Choosing N-representability conditions beyond P, Q and G: one N=N bond and one N–H σ bond of cis-diazene with its N2–N3–H4 angle at 95°

cis-diazene (H₂N₂, SMILES [H]/N=N\[H], with its heavy atoms numbered from the left), with its N2–N3–H4 angle set to 95°. Bond lengths in Å: N2–N3 1.20; N3–H4 1.04. We keep 6 electrons in 6 localized RHF/cc-pVDZ orbitals, and freeze the other 10. Filled in the mean field: 1 = σ(N2–N3), 2 = σ(N3–H4), 3 = π(N2–N3). Empty: 4 = π*(N2–N3), 5 = σ*(N3–H4), 6 = σ*(N2–N3).

H = Σ h_pq E_pq + ½ Σ (pq|rs)(E_pq E_rs − δ_qr E_ps), where E_pq = a_p†a_q + b_p†b_q, and a and b annihilate up and down electrons. Our bounds are for this finite model, defined by these rounded integrals, with h_pq = h_qp, (pq|rs) = (qp|rs) = (rs|pq) and all others zero. Repulsion integrals under 8 were replaced by their mean field. All energies are in millihartree.
h11 = −4231, h22 = −3433, h33 = −3096, h44 = −2803, h55 = −2425, h66 = −2635, h12 = −259, h15 = −59, h16 = 177, h25 = −432, h26 = 126, h34 = 217, h56 = 6
(11|11) = 900, (11|22) = 507, (11|33) = 611, (11|44) = 605, (11|55) = 480, (11|66) = 790, (22|22) = 763, (22|33) = 449, (22|44) = 464, (22|55) = 671, (22|66) = 505, (33|33) = 537, (33|44) = 548, (33|55) = 422, (33|66) = 583, (44|44) = 589, (44|55) = 438, (44|66) = 608, (55|55) = 650, (55|66) = 482, (66|66) = 762
(12|12) = 22, (13|13) = 71, (14|14) = 26, (15|15) = 18, (16|16) = 180, (23|23) = 21, (24|24) = 23, (25|25) = 171, (26|26) = 24, (34|34) = 170, (35|35) = 12, (36|36) = 32, (45|45) = 16, (46|46) = 43, (56|56) = 22
(11|12) = 14, (11|15) = 13, (11|25) = 119, (11|26) = −36, (22|12) = 36, (22|15) = 27, (22|16) = −98, (22|25) = 46, (22|26) = −22, (22|34) = −119, (22|56) = −11, (33|12) = 11, (33|25) = 88, (33|26) = −21, (44|25) = 106, (44|26) = −17, (55|12) = 22, (55|15) = 18, (55|16) = −96, (55|25) = 18, (55|26) = −11, (55|34) = −108, (66|25) = 129, (66|26) = −26
(12|15) = 17, (12|16) = −9, (12|26) = −18, (12|56) = −18, (13|23) = 14, (13|24) = −15, (13|35) = 8, (13|45) = −8, (13|46) = 49, (14|36) = 28, (15|26) = −16, (15|56) = −18, (16|25) = −57, (16|26) = −8, (16|34) = 134, (23|24) = −21, (23|35) = 12, (23|45) = −15, (23|46) = 9, (24|35) = −13, (24|45) = 17, (24|46) = −10, (25|34) = −57, (26|34) = −9, (26|56) = 20, (35|45) = −13

How cheaply can we bound the energy E of the lowest singlet to within 1? The variational 2-RDM (two-electron reduced density matrix) lower bound, or bootstrap, is a semidefinite program. Its unknowns are the one- and two-body moments (expectation values), and it minimizes ⟨H⟩ under conditions that the true state meets. The moments that it finds, the minimizer, need not be those of any state. They can be taken real, and averaged over spin rotations and the changes of orbitals' signs that leave H unchanged. We start with the sum rules ⟨N⟩ = 6, ⟨E_pq N⟩ = 6⟨E_pq⟩ and ⟨S²⟩ = 0, and with ⟨O†O⟩ ≥ 0 for every O that removes two electrons (the P condition), adds two (Q) or moves one (G). At each step we try further conditions, going on to larger ones, up to a limit, if none gains much. We shortlist them by their results, and from that list keep the cheapest that meets the target, or else the cheapest that gains at least three quarters as much as the best.

For orbital 1, say, α1 = a1†a1, β1 = b1†b1, α1′ = 1 − α1, n1 = E11, m1 = 2 − n1, S1 is its spin, and z1, s1 and d1 project on zero, single and double occupation. A configuration lists the number of electrons in each orbital. The upper bound comes from a truncated configuration-interaction (CI) trial state, here multireference CISD (up to two electrons moved from 222000 or 220200), at −13369.09. Its main configurations, with their weights rounded down, are 222000 94.2%, 220200 3.2%, 202020 0.86%, 121101 0.79%, 022002 0.27%, 211110 0.25%. We build several such states with the help of full CI, which is affordable here, and pick one with a small error. Full CI also guides the search, by showing how much is left to gain. Numbers are computed in floating point unless they are called proved. Proved bounds are rounded outwards. Unproved energies and gains can be off by 1 in their last digit, as we round them so that they add up. Working uses the printed numbers, an expectation value given without working uses the unrounded moments, and a 0 may be a small number rounded.

Step 1. P, Q and G give −13374.80, which leaves a gap of 5.71. We show a few of the moments, rounded, in units of 10⁻⁴. We mostly pick ones that differ a lot from the trial state's, or that a test below depends on.
moment | meaning | trial state | minimizer
d5 | σ*(N3–H4) doubly occupied | 92 | 120
d6 | σ*(N2–N3) doubly occupied | 34 | 45
z2 | σ(N3–H4) empty | 92 | 122
m2m3 | holes in σ(N3–H4) times holes in π(N2–N3) | 47 | 162
m3n5 | holes in π(N2–N3) times electrons in σ*(N3–H4) | 46 | 153
E52² | a pair from σ(N3–H4) to σ*(N3–H4) | −1876 | −2091
E32E54 | electrons from σ(N3–H4) to π(N2–N3) and from π*(N2–N3) to σ*(N3–H4) | 283 | 405
Against the trial state, the minimizer changes the terms of H that move no electrons by +8.9. Among the others, it saves most on moving a pair from σ(N3–H4) to σ*(N3–H4) (−3.7), then a pair from π(N2–N3) to π*(N2–N3) (−2.9), then two electrons from σ(N2–N3) and π(N2–N3) to π*(N2–N3) and σ*(N2–N3) (−2.7).
With K = n4 + n5 + n6 electrons excited, ⟨K(K − 1)⟩/⟨K⟩ would be 1 for double excitations alone. It is 1.06 in the trial state and 1.36 in the minimizer, whose excitations come in larger bunches.

Erdahl's T1 condition is ⟨O†O + OO†⟩ ≥ 0 for any sum O of products of three annihilators. The three-body terms cancel. T2 is like T1, but for products of a creator followed by two annihilators. The negative eigenvalues of the whole T1 matrix, over spin orbitals, add up to −858 in those units, with most weight on products of the orbitals 245 (10%), 235 (10%), 136 (8%) and 345 (7%). Those of T2 add up to −4030, led by 3†25 (4%), 4†25 (4%), 3†34 (4%) and 2†34 (4%).

To find the numbered tests, we scan thousands of simple inequalities at the minimizer, and pick a few that it breaks, favouring short ones with a large estimated gain. For contrast, we sometimes add one that it meets.

(1) This tests the amplitude for moving two electrons from σ(N3–H4) and π*(N2–N3) to π(N2–N3) and σ*(N3–H4) with the T2 operators u = b2†a2a5, v = b2†a3a4 and w = b3†a2a4, writing (u,v) for ⟨u†v + vu†⟩.
(u,u) = ⟨α2β2′α5 + α2′β2α5′⟩ = ⟨½ m2 − z2 + ⅔ S2·S5⟩ = ½(266) − 122 + ⅔(−11) ≈ 3.7
(v,v) = ⟨β2′α3α4 + β2α3′α4′⟩ = ⟨½ m3 − ¼ m2m3 + ¼ m2n4 − ¼ m3n4 + ⅓ S2·S3 + ⅓ S2·S4 + ⅓ S3·S4⟩ = ½(852) − ¼(162) + ¼(140) − ¼(1618) + ⅓(−13) + ⅓(11) + ⅓(−44) ≈ 0.7
(w,w) = ⟨α2β3′α4 + α2′β3α4′⟩ = ⟨½ m2 − ¼ m2m3 − ¼ m2n4 + ¼ m3n4 + ⅓ S2·S3 + ⅓ S2·S4 + ⅓ S3·S4⟩ = ½(266) − ¼(162) − ¼(140) + ¼(1618) + ⅓(−13) + ⅓(11) + ⅓(−44) ≈ 447
(u,v) = ⟨a2†a5†a4a3⟩ = ⟨⅙ E23E54 − ⅙ E53E24⟩ = ⅙(8) − ⅙(21) ≈ −2.2
(u,w) = ⟨−a5†b3†b2a4⟩ = ⟨−⅓ E32E54 − ⅙ E52E34⟩ = −⅓(405) − ⅙(−283) ≈ −88
(v,w) = ⟨−a3†b3†b2a2⟩ = ⟨−½ E32²⟩ = −½(70) = −35
For O = 4u + 2v + w, (O,O) = 16(3.7) + 4(0.7) + 447 + 16(−2.2) + 8(−88) + 4(−35) ≈ −370, which is impossible. The trial state gives 168. Mixing in 370/538 ≈ 69% of the trial state would repair it, so alone it can close at most that much of the gap.

(2) Let T = S2 + S4 + S5, the spin of σ(N3–H4), π*(N2–N3) and σ*(N3–H4), and X = s4 − s2 − s5. If just 4 is singly occupied, X = 1 and a spin is left over, so T² ≥ ¾. Otherwise X ≤ 0. So T² ≥ ¾X.
⟨T² − ¾X⟩ = ⟨(3/2) s2 + (3/2) s5 + 2 S2·S4 + 2 S2·S5 + 2 S4·S5⟩ = (3/2)(21) + (3/2)(23) + 2(11) + 2(−11) + 2(−22) = 22, so it holds. The trial state gives 69.

(3) An odd number of electrons in π*(N2–N3) leaves a net spin. With Y = n4 − 1 and T = S4 + 2 S5, Y + 2Tz is odd, so its square is at least 1, and averaging over rotations gives 3Y² + 4T² ≥ 3.
⟨Y²⟩ = ⟨1 − n4 + 2 d4⟩ = 10000 − 857 + 2(378) = 9899
⟨T²⟩ = ⟨¾ s4 + 3 s5 + 4 S4·S5⟩ = ¾(101) + 3(23) + 4(−22) ≈ 57
⟨3Y² + 4T² − 3⟩ = 3(9899) + 4(57) − 30000 = −75, which is impossible. The trial state gives 181. So alone it can close at most 75/256 ≈ 29% of the gap.

(4) The spin of σ*(N2–N3) can't pair fully with σ(N2–N3) and π*(N2–N3) at once. They have spin j ≤ 1, and its product with a spin ½ is at least −(j + 1)/2. So S6·(S1 + S4) ≥ −s6.
⟨s6 + S1·S6 + S4·S6⟩ = 85 + (−53) + (−44) = −12, which is impossible. The trial state gives 8. So alone it can close at most 12/20 ≈ 60% of the gap.

Braces limit O to some orbitals. Three sets in braces give the orbitals for each of O's three factors. Doublet or quartet limits O to that spin. We can ask that a few orbitals have a positive reduced density matrix, with only the electron numbers and spins that the other orbitals can complete. Its higher moments are new unknowns, shared with any other condition on those orbitals.
A condition's cost is its number of Lagrange multipliers: one for an equation or inequality, and r(r + 1)/2 for each spin block with r rows, which makes 2034 for P, Q and G. Its least eigenvalue is that of its matrix at the current minimizer, in the moments' units, with a row for each distinct product of operators. Its gain is the rise in the bound when we add it and solve again. A density matrix has a row for each allowed state. Higher moments are chosen to make the least eigenvalue as large as possible, even where kept conditions share them.
To search for good orbitals for a type of condition, we estimate the gains of many choices, solve with up to three of the most promising, and list the best. Other candidates may just take the orbitals of a numbered test. In all we solve with 17 conditions, and list 11.
condition | cost | least eigenvalue | gain
(3) alone | 1 | – | 0.01
(4) alone | 1 | – | 0.11
(1) alone | 1 | – | 0.74
(1) with any coefficients | 6 | −18 | 0.81
density matrix of {3,6} | 15 | −3.3 | 0.04
(3) for every choice of orbitals | 30 | – | 0.01
doublet T2 on {2,3}†{2}{4,5} | 36 | −12 | 0.14
T1 on {3,4,6} | 37 | −9.4 | 0.11
T2 on {4,5} | 39 | −3.3 | 0.01
(4) for every choice of orbitals | 60 | – | 0.12
(2) for every choice of orbitals | 60 | – | 0.00
We keep (1) alone, and the gap falls to 4.97.

Step 2.
moment | meaning | trial state | minimizer
d5 | σ*(N3–H4) doubly occupied | 92 | 110
m1n5 | holes in σ(N2–N3) times electrons in σ*(N3–H4) | 15 | 91
n5n6 | electrons in σ*(N3–H4) times electrons in σ*(N2–N3) | 10 | 86
S1·S5 | spin correlation of σ(N2–N3) and σ*(N3–H4) | 2 | 11
E43² | a pair from π(N2–N3) to π*(N2–N3) | −3569 | −3739
⟨K(K − 1)⟩/⟨K⟩ is 1.31, against 1.06 in the trial state.

The negative eigenvalues of T1 add up to −718, led by 245 (9%), 136 (8%), 235 (8%) and 125 (8%). Those of T2 add up to −3218, led by 3†25 (3%), 4†16 (3%), 3†34 (3%) and 1†34 (3%).

(5) The spin of σ(N2–N3) can couple to σ*(N3–H4) only while that holds one electron, and S1·S5 is −¾ in a singlet and ¼ in a triplet. So S1·S5 ≤ ¼ s5.
⟨¼ s5 − S1·S5⟩ = ¼(27) − 11 = −4.25, which is impossible. The trial state gives 6.6. So alone it can close at most 4.25/10.85 ≈ 39% of the gap.

(6) This tests the amplitude for moving two electrons from σ(N2–N3) and σ*(N3–H4) to σ(N3–H4) and σ*(N2–N3) with the T2 operators u = a6†a2a5, v = b6†a2b5 and w = b1†a2b2.
(u,u) = ⟨α2α5α6′ + α2′α5′α6⟩ = ⟨½ n5 − ¼ m2n5 + ¼ m2n6 − ¼ n5n6 + ⅓ S2·S5 − ⅓ S2·S6 − ⅓ S5·S6⟩ = ½(246) − ¼(463) + ¼(88) − ¼(86) + ⅓(−15) − ⅓(4) − ⅓(4) ≈ 0.1
(v,v) = ⟨α2β5β6′ + α2′β5′β6⟩ = ⟨½ n5 − ¼ m2n5 + ¼ m2n6 − ¼ n5n6 − ⅓ S2·S5 + ⅓ S2·S6 − ⅓ S5·S6⟩ = ½(246) − ¼(463) + ¼(88) − ¼(86) − ⅓(−15) + ⅓(4) − ⅓(4) = 12.75
(w,w) = ⟨β1′α2β2 + β1α2′β2′⟩ = ⟨½ m1 + z2 − ½ m1m2⟩ = ½(179) + 108 − ½(83) = 156
(u,v) = ⟨a5†b6†b5a6⟩ = ⟨−⅔ S5·S6⟩ = −⅔(4) ≈ −2.7
(u,w) = ⟨a6†b2†b1a5⟩ = ⟨⅓ E21E65 + ⅙ E61E25⟩ = ⅓(170) + ⅙(−165) ≈ 29.2
(v,w) = ⟨b2†b6†b5b1⟩ = ⟨⅙ E21E65 − ⅙ E61E25⟩ = ⅙(170) − ⅙(−165) ≈ 56
For O = 2u + 2v − w, (O,O) = 4(0.1) + 4(12.75) + 156 + 8(−2.7) − 4(29.2) − 4(56) = −155, which is impossible. The trial state gives 46.

T2′ extends T2 by letting each of its two squares add its own single annihilators, on any of the same orbitals, to O.
We solve with 23 conditions, and list 12.
condition | cost | least eigenvalue | gain
(5) alone | 1 | – | 0.01
(1) with any coefficients | 6 | −2.1 | 0.07
(6) with any coefficients | 6 | −17 | 0.14
density matrix of {3,6} | 15 | −1.9 | 0.02
density matrix of {1,5} | 15 | −2.4 | 0.01
T2 on {1,6}†{2}{2,5} | 24 | −17 | 0.23
T1 on {1,2,5} | 37 | −6.6 | 0.08
doublet T1 on {1}{1,2,3}{4,5,6} | 120 | −19 | 0.53
doublet T2 on {2,5}†{1,6}{2,5} | 136 | −24 | 0.46
T1 on {1,2,5,6} | 220 | −20 | 0.76
density matrices of {1,4,5}, {1,5,6} and {2,5,6} | 315 | −1.5 | 0.52
T2′ on {5,6}†{1,2}{5,6} | 336 | −18 | 0.42
The last addition has cut the gain of (1) with any coefficients from 0.81 to 0.07. We keep T1 on {1,2,5,6}, and the gap falls to 4.21.

Step 3.
moment | meaning | trial state | minimizer
n4 | electrons in π*(N2–N3) | 782 | 852
z3 | π(N2–N3) empty | 337 | 386
m3n5 | holes in π(N2–N3) times electrons in σ*(N3–H4) | 46 | 118
S3·S6 | spin correlation of π(N2–N3) and σ*(N2–N3) | 20 | 26
E43² | a pair from π(N2–N3) to π*(N2–N3) | −3569 | −3721
⟨K(K − 1)⟩/⟨K⟩ is 1.27, against 1.06 in the trial state.

The negative eigenvalues of T1 add up to −468, led by 235 (15%), 146 (9%), 245 (8%) and 136 (8%). Those of T2 add up to −2227, led by 3†34 (5%), 4†25 (4%), 4†34 (4%) and 3†25 (3%).

(7) The spin of σ*(N2–N3) can couple to π(N2–N3) only while that holds one electron. So S3·S6 ≤ ¼ s3.
⟨¼ s3 − S3·S6⟩ = ¼(74) − 26 = −7.5, which is impossible. The trial state gives 7.

We solve with 23 conditions, and list 10.
condition | cost | least eigenvalue | gain
(7) for every choice of orbitals | 30 | – | 0.04
doublet T1 on {3}{1,5}{2,6} | 36 | −12 | 0.07
density matrix of {1,4,5} | 105 | −1.3 | 0.10
doublet T1 on {1}{1,2,3}{4,5,6} | 120 | −11 | 0.17
T1 on {2,3,4,5} | 220 | −18 | 0.52
doublet T2 on {2,3,4,5,6}†{5}{2,3,5} | 325 | −16 | 0.19
quartet T2 on {2,3,4,5}†{2,3,4,5}{3,4,5,6} | 820 | −16 | 0.73
density matrix of {2,3,4,5} | 860 | −0.71 | 0.76
T1 on {2,3,4,5,6} | 875 | −23 | 0.81
T1 on {3,4}{1,2,4}{1,2,3,5,6} | 925 | −21 | 1.29
We keep T1 on {3,4}{1,2,4}{1,2,3,5,6}, and the gap falls to 2.92.

Step 4.
moment | meaning | trial state | minimizer
z1 | σ(N2–N3) empty | 32 | 35
m1m2 | holes in σ(N2–N3) times holes in σ(N3–H4) | 13 | 49
m2n4 | holes in σ(N3–H4) times electrons in π*(N2–N3) | 54 | 94
S1·S6 | spin correlation of σ(N2–N3) and σ*(N2–N3) | −50 | −56
E61E43 | electrons from σ(N2–N3) to σ*(N2–N3) and from π(N2–N3) to π*(N2–N3) | −1605 | −1708
Against the trial state, the minimizer changes the terms of H that move no electrons by +5.79. Among the others, it saves most on moving two electrons from σ(N2–N3) and π(N2–N3) to π*(N2–N3) and σ*(N2–N3) (−2.76), then a pair from σ(N3–H4) to σ*(N3–H4) (−1.40), then a pair from π(N2–N3) to π*(N2–N3) (−1.33).

The negative eigenvalues of T1 add up to −124, led by 245 (9%), 125 (9%), 346 (8%) and 134 (7%). Those of T2 add up to −746, led by 4†34 (5%), 5†25 (4%), 3†34 (4%) and 2†25 (4%).

(8) This tests the spins and occupations of σ(N2–N3), π(N2–N3) and σ*(N2–N3) with the T2 operators u = b1†a1a6, v = b2†a2a6, w = b3†a3a6 and x = b2†a2a5.
(u,u) = ⟨α1β1′α6 + α1′β1α6′⟩ = ⟨½ m1 − z1 + ⅔ S1·S6⟩ = ½(173) − 35 + ⅔(−56) ≈ 14.2
(v,v) = ⟨α2β2′α6 + α2′β2α6′⟩ = ⟨½ m2 − z2 + ⅔ S2·S6⟩ = ½(247) − 103 + ⅔(8) ≈ 25.8
(w,w) = ⟨α3β3′α6 + α3′β3α6′⟩ = ⟨½ m3 − z3 + ⅔ S3·S6⟩ = ½(815) − 353 + ⅔(23) ≈ 70
(x,x) = ⟨α2β2′α5 + α2′β2α5′⟩ = ⟨½ m2 − z2 + ⅔ S2·S5⟩ = ½(247) − 103 + ⅔(−16) ≈ 9.8
(u,v) = ⟨−a1†b2†b1a2⟩ = ⟨⅔ S1·S2⟩ = ⅔(−12) = −8
(u,w) = ⟨−a1†b3†b1a3⟩ = ⟨⅔ S1·S3⟩ = ⅔(−40) ≈ −26.7
(u,x) = 0
(v,w) = ⟨−a2†b3†b2a3⟩ = ⟨⅔ S2·S3⟩ = ⅔(−18) = −12
(v,x) = ⟨−a6†a5α2′ + a6†a5β2′⟩ = ⟨⅙ E65m2 − ⅓ E62E25⟩ = ⅙(26) − ⅓(22) = −3
(w,x) = 0
For O = 7u + 4v + 3w + x, (O,O) = 49(14.2) + 16(25.8) + 9(70) + 9.8 + 56(−8) + 42(−26.7) + 14(0) + 24(−12) + 8(−3) + 6(0) = −133, which is impossible. The trial state gives 81. So alone it can close at most 133/214 ≈ 62% of the gap.

We solve with 28 conditions, and list 12. From a long list like this one we also drop some at random, but never the best of all.
condition | cost | least eigenvalue | gain
(8) alone | 1 | – | 0.06
T2 on {1,2,5} | 423 | −0.29 | 0.00
T2′ on {1,4,5} | 606 | −7.4 | 0.06
T2 on {1,2,3}†{5,6}{1,2,3} | 837 | −4.2 | 0.11
density matrix of {1,2,3,6} | 860 | −0.22 | 0.39
T1 on {2,3,4,5,6} | 875 | −5.9 | 0.16
T1 on {1,2,3,4,6} | 875 | −6.9 | 0.19
doublet T2 on {2,3,5}†{2,3,4}{3,4,5} | 903 | −7.2 | 0.08
density matrices of {1,2,3,6} and {1,4,5,6} | 1720 | −0.22 | 0.39
T2 on {1,2,5,6} | 2380 | −4.9 | 0.16
all of T1 | 2695 | −11 | 0.80
quartet T2 on {1,3,4,5,6}†{1,3,4,5,6}{2,3,4,5,6} | 2850 | −7.7 | 0.58
We keep all of T1, and the gap falls to 2.12.

Step 5.
moment | meaning | trial state | minimizer
m2 | holes in σ(N3–H4) | 226 | 246
n5 | electrons in σ*(N3–H4) | 221 | 241
z2 | σ(N3–H4) empty | 92 | 100
S2·S6 | spin correlation of σ(N3–H4) and σ*(N2–N3) | 1 | 4
E61E43 | electrons from σ(N2–N3) to σ*(N2–N3) and from π(N2–N3) to π*(N2–N3) | −1605 | −1696

The whole T1 matrix has hardly any negative part. The negative eigenvalues of T2 add up to −258, led by 4†34 (10%), 3†34 (7%), 5†25 (5%) and 2†25 (4%).

(9) This tests the amplitude for moving an electron from σ(N2–N3) to σ(N3–H4) with the T2 operators u = b6†a1a6, v = b2†a1a2, w = b3†a1a3 and x = b6†a2a6.
(u,u) = ⟨α1α6β6′ + α1′α6′β6⟩ = ⟨½ n6 − d6 + ⅔ S1·S6⟩ = 14
(v,v) = ⟨α1α2β2′ + α1′α2′β2⟩ = ⟨½ m2 − z2 + ⅔ S1·S2⟩ = 16
(w,w) = ⟨α1α3β3′ + α1′α3′β3⟩ = ⟨½ m3 − z3 + ⅔ S1·S3⟩ = 30
(x,x) = ⟨α2α6β6′ + α2′α6′β6⟩ = ⟨½ n6 − d6 + ⅔ S2·S6⟩ = 53
(u,v) = ⟨−a2†b6†b2a6⟩ = ⟨⅔ S2·S6⟩ = 3
(u,w) = ⟨−a3†b6†b3a6⟩ = ⟨⅔ S3·S6⟩ = 15
(u,x) = ⟨a2†a1α6 − a2†a1β6⟩ = ⟨−⅙ E21n6 − ⅓ E61E26⟩ = 6
(v,w) = ⟨−a2†b3†b2a3⟩ = ⟨⅔ S2·S3⟩ = −13
(v,x) = ⟨a6†b2†b6a1⟩ = ⟨⅙ E21n6 + ⅓ E61E26⟩ = −6
(w,x) = 0
For O = 4u − 3v − 3w − x, (O,O) = 16(14) + 9(16) + 9(30) + 53 − 24(3) − 24(15) − 8(6) + 18(−13) + 6(−6) + 6(0) = −59, which is impossible. The trial state gives 67.

Three-positivity is ⟨O†O⟩ ≥ 0 for every O with terms of degree one and three, with the three-body moments as new unknowns.
We solve with 9 conditions, and list 6.
condition | cost | least eigenvalue | gain
T1 on {1,2,3,4,5} | 875 | 0.19 | 0.00
T2 on {1,2,3,6} | 2380 | −2.2 | 0.06
quartet T2 on {1,3,4,5,6}†{1,3,4,5,6}{2,3,4,5,6} | 2850 | −3.2 | 0.17
three-positivity on {1,2,3,6} | 5732 | −1.7 | 0.12
T2′ on {1,2,3,4,6} | 10455 | −7.5 | 0.27
T2′ on {1,2,3,4,5,6}†{1,2,3}{3,4,5,6} | 13536 | −18 | 0.55
We keep T2′ on {1,2,3,4,5,6}†{1,2,3}{3,4,5,6}, and the gap falls to 1.57.

Step 6.
moment | meaning | trial state | minimizer
m2 | holes in σ(N3–H4) | 226 | 242
n5 | electrons in σ*(N3–H4) | 221 | 237
n6 | electrons in σ*(N2–N3) | 160 | 172
E52² | a pair from σ(N3–H4) to σ*(N3–H4) | −1876 | −1945
E61E43 | electrons from σ(N2–N3) to σ*(N2–N3) and from π(N2–N3) to π*(N2–N3) | −1605 | −1681

The negative eigenvalues of T2 add up to −61, led by 5†25 (8%), 4†34 (6%), 6†16 (5%) and 2†25 (5%).

condition | cost | least eigenvalue | gain
T2′ on {1,2,3,4,6} | 10455 | −1.2 | 0.05
doublet T2 on {1,2,4,5,6}†{2,3,5,6}{1,2,3,4,5,6} | 12880 | −1.2 | 0.04
all of T2 | 27531 | −3.9 | 0.66
all of T2′ | 30201 | −7.9 | 0.66
We keep all of T2, and the gap falls to 0.91.

These six additions cost 44908, and meet the target. Leaving out each addition in turn would lose 0.00, 0.00, 0.00, 0.00, 0.00 and 0.66. So T2′ on {1,2,3,4,5,6}†{1,2,3}{3,4,5,6}, the costliest that the target can spare, could now be dropped, which would save 13536 and leave a gap of 0.91. For comparison, P, Q and G would leave 2.12 with all of T1 at a cost of 2695, or 0.91 with all of T2′ at a cost of 30201.

For the conditions that we kept, the Lagrange multipliers write H as a constant plus terms with nonnegative expectation values (a sum-of-squares certificate, too long to print). Rounding them and the trial state, checking in exact arithmetic and rounding the result outwards proves −13370.01 ≤ E ≤ −13369.09.
Evaluating the certificate in the trial state shows where the remaining gap is, rounded so as to add up: 0.02 in P, 0.01 in Q, 0.28 in G and 0.60 in all of T2. The other conditions have under 0.01 each. Full CI gives −13369.83, so 0.74 of the gap is the trial state's own error.